How much charge puts NC¹²⁺'s 1sσ level at −50?

An electron in ℝ³ has H = −½Δ − λ(7/r_A + 6/r_B) in atomic units, with A and B fixed 0.2 apart. 1sσ is the lowest level with axial angular momentum 0. We enclose the coupling λ at which its energy is −50.

Bounds are rounded outwards (lower ones down, upper ones up), and the denominator ⟨P·WP⟩ is rounded down. Gaps come from the printed bounds.

Put ξ = (r_A+r_B)/0.2, η = (r_B−r_A)/0.2 and ψ = e^(−ξ)P(ξ,η). Times 2r_Ar_B, the equation becomes LP = λWP, with W = 2.6ξ + 0.2η ≥ 2.4 and
LP = −(ξ²−1)(P_ξξ − 2P_ξ) − 2ξ(P_ξ − P) − (1−η²)(P_ηη − P) + 2ηP_η.
L is symmetric for the weight e^(−2ξ), under which ξ and η are independent, with ⟨ξ⟩ = 3/2, ⟨ξ²⟩ = 5/2, ⟨ξ³⟩ = 19/4, ⟨ξ⁴⟩ = 21/2, ⟨η²⟩ = 1/3, ⟨η⁴⟩ = 1/5, ⟨η⁶⟩ = 1/7 and ⟨η⁸⟩ = 1/9.

λ is the lowest eigenvalue of this problem, and Temple's bound needs a floor ρ under the second. The values of 1/λ are the eigenvalues of the attraction relative to −½Δ + 50. For one charge Z they are (1/10)Z times 1 (once), 1/2, 1/3, …, from hydrogen's levels at m = 0. By Weyl's inequality, the sum's second is at most A's second plus B's first. So 1/λ₂ ≤ (7/10)(1/2) + (3/5)(1), and ρ = 20/19 will do. Adding the two top ones already gives λ ≥ 10/13.

L acts as
L(1) = 1 + 2ξ − η²,
L(ξ) = −2 − ξ + 4ξ² − ξη²,
L(η²) = −2 + 7η² + 2ξη² − η⁴,
so P = 9 + ξ + 2η² has LP = 3 + 17ξ + 4ξ² + 5η² + 3ξη² − 2η⁴ and WP = 23.4ξ + 1.8η + 2.6ξ² + 0.2ξη + 5.2ξη² + 0.4η³.
Then ⟨P·LP⟩/⟨P·WP⟩ ≈ 470.695/503.836, the mean, is between 0.9342 and 0.9343, so λ ≤ 0.9343. The residual f = LP − 0.93WP is
3 − 4.762ξ − 1.674η + 1.582ξ² − 0.186ξη + 5η² − 1.836ξη² − 0.372η³ − 2η⁴.
Averaged over η, f² is about 20.390 − 46.695ξ + 42.691ξ² − 17.003ξ³ + 2.5027ξ⁴, and its exact coefficients give ⟨f²⟩ ≤ 2.59. The variance is at most ⟨f²/W⟩/⟨P·WP⟩, and W ≥ 2.4 puts that under 2.59/(2.4×503.836) ≤ 0.00215. Temple's bound, mean − variance/(ρ − mean), is λ ≥ 0.9342 − 0.00215/(20/19 − 0.9343) ≥ 0.916.

Goerisch's device recovers what W ≥ 2.4 wastes: for any polynomial w, ⟨f²/W⟩ ≤ 2⟨fw⟩ − ⟨Ww²⟩ + ⟨(f−Ww)²⟩/2.4. From 1.08 at w = 0, the best w of degrees (0,1) in ξ and η gives 0.833 (λ ≥ 0.9202), (1,2) gives 0.622 (λ ≥ 0.9237), (1,4) gives 0.619 (λ ≥ 0.9238), (2,6) gives 0.581 (λ ≥ 0.9244) and (4,8) gives 0.571 (λ ≥ 0.9246).

At w = 0, dropping any term but the 9 from 9 + ξ + 2η² leaves [0.875, 0.937] without ξ and [0.840, 0.939] without 2η².

Lehmann's method maximizes Temple's bound over all P of given degrees in ξ and η, still with ρ = 20/19. The small w has the same degrees as P, and the large w, which the gap refers to, one more in ξ and two more in η. Each row raises whichever degree turns out to help more.
degrees | λ ≥ (small w) | λ ≥ (large w) | λ ≤ | gap/λ | time
(0,0) | 0.809 | 0.852 | 0.941 | 9.5% | 1 ms
(1,0) | 0.845 | 0.877 | 0.938 | 6.5% | 2 ms
(1,1) | 0.852 | 0.881 | 0.937 | 6.0% | 4 ms
(1,2) | 0.9298 | 0.9306 | 0.9324 | 0.19% | 7 ms
(2,2) | 0.93151 | 0.93177 | 0.93229 | 0.056% | 10 ms
(2,3) | 0.93187 | 0.93201 | 0.93228 | 0.029% | 20 ms
(3,3) | 0.93207 | 0.93214 | 0.93228 | 0.015% | 40 ms
(3,4) | 0.932229 | 0.932242 | 0.932269 | 0.0029% | 70 ms
(4,4) | 0.9322602 | 0.9322627 | 0.9322680 | 0.00057% | 0.1 s

By scaling, charges 7 and 6 at the distance 0.2λ have the energy (−50)/λ². By the virial theorem, distance times energy falls as they part, so NC¹²⁺ at 0.2 has 1sσ below (−50)/0.932268 ≤ −53.63.